A ground-state bootstrap for the ANNNI chain

Each site n ∈ ℤ has a spin ½, with Pauli matrices Xₙ, Yₙ, Zₙ, and

H = Σₙ [−XₙXₙ₊₁ + 0.5 XₙXₙ₊₂ − 0.5 Zₙ].

Without a trial state, bound ⟨Zₙ⟩ and the energy per site, e, in every translation-invariant ground state.

Bounds are rounded outwards (lower ones down, upper ones up). Widths and percentages come from the printed bounds.

A ground state is stationary and no local operator A can lower its energy, so ⟨[H, A]⟩ = 0 and ⟨A†[H, A]⟩ ≥ 0. Here

[H, Xₙ] = 2i(−0.5Yₙ),
[H, Yₙ] = 2i(0.5Xₙ − Xₙ₋₁Zₙ − ZₙXₙ₊₁ + 0.5Xₙ₋₂Zₙ + 0.5ZₙXₙ₊₂),
[H, Zₙ] = 2i(Xₙ₋₁Yₙ + YₙXₙ₊₁ − 0.5Xₙ₋₂Yₙ − 0.5YₙXₙ₊₂).

A semidefinite program over locally translation-invariant density matrices on four spins gives only ⟨Zₙ⟩ ≥ −1. Each line adds one equation, or the real part of one inequality, rescaled and with its strings translated to the origin. It was picked for its gain and brevity, from up to 12 violated ones tried at that step. Its value at the previous optimum and the program's new bound follow. Any last steps that gained almost nothing are left out.
- A = 2X₁X₂ + iX₁Y₂ + iY₁X₂: ⟨4Z₁ + 2X₁X₂ − Y₁Y₂ − 2Z₁Z₂ − X₁X₃⟩ ≥ 2 (was −6.00), and now ⟨Zₙ⟩ ≥ −0.050.
- A = 2X₁ + iY₁: ⟨5Z₁ + 4X₁X₂ − 2X₁X₃⟩ ≥ 4 (was 0.89), and now ⟨Zₙ⟩ ≥ 0.399.

Starting afresh from ⟨Zₙ⟩ ≤ 1:
- A = X₁Y₂: ⟨2Z₁ − X₁X₂ + Y₁Y₂ − X₁X₂Z₃ + 2X₁Z₂X₃ − X₁Z₂X₄⟩ = 0 (was 2.00), and now ⟨Zₙ⟩ ≤ 0.859.
- A = 2Z₂ − X₁X₂ − 2iY₁X₂: ⟨7Z₁ + 17X₁X₂ − Y₁Y₂ − 10Z₁Z₂ − 8X₁X₃ − X₁X₂Z₃ + 2X₁Z₂X₃ − X₁Z₂X₄⟩ ≥ 2 (was 1.62), and now ⟨Zₙ⟩ ≤ 0.857.

Starting afresh from e ≤ 1.544:
- A = Z₁ − 2iY₁X₂: ⟨4Z₁ + 12X₁X₂ − 9X₁X₃ + 2X₁X₄⟩ ≥ 4 (was −23.01), and now e ≤ −0.009.
- A = 2X₁ + iY₁: ⟨5Z₁ + 4X₁X₂ − 2X₁X₃⟩ ≥ 4 (was −1.52), and now e ≤ −0.348.
- A = Z₁ + Z₂ − iY₁X₂: ⟨Z₁ + 7X₁X₂ − 2Y₁Y₂ − 2Z₁Z₂ − 5X₁X₃ + X₁X₄⟩ ≥ 2 (was −0.87), and now e ≤ −0.458.

The state may be averaged over complex conjugation and over the Pauli strings that commute with H, which settles many equations. With the remaining ones that fit the window (for single strings A within it), and the inequalities of all A on k adjacent spins, the bounds are as follows. Widths are those of e, relative to the estimate |e| ≈ 0.79096 from the trial state below.

spins | k | equations | ⟨Zₙ⟩ | e | width / |e| | time
3 | 1 | 0 | 0.414 to 1 | −0.869 to −0.499 | 47% | 0.07 s
4 | 2 | 2 | 0.462 to 0.854 | −0.815 to −0.651 | 21% | 0.08 s
5 | 3 | 14 | 0.603 to 0.761 | −0.804 to −0.743 | 7.7% | 0.6 s
6 | 3 | 68 | 0.617 to 0.754 | −0.804 to −0.751 | 6.7% | 6 s

A matrix-product state of bond dimension 32 has ⟨Zₙ⟩ = 0.7298 and proves e ≤ −0.79096. On six spins:

conditions | ⟨Zₙ⟩
equations only | −0.587 to 0.754
equations, k = 1 | 0.426 to 0.754
equations, k = 2 | 0.491 to 0.754
equations, k = 3 | 0.617 to 0.754
e ≤ −0.79096 only | 0.622 to 0.821
equations, k = 3, e ≤ −0.79096 | 0.686 to 0.744

The interval from commutators, of width 0.137, is 1.5 times narrower than the one from the trial energy, of width 0.199. On six spins positivity alone gives e ≥ −0.804, and commutators add nothing to these digits. Without a trial state, the best bounds are 0.617 ≤ ⟨Zₙ⟩ ≤ 0.754 and −0.804 ≤ e ≤ −0.751. They come from the first table's row for six spins. The programs' certificates are not printed.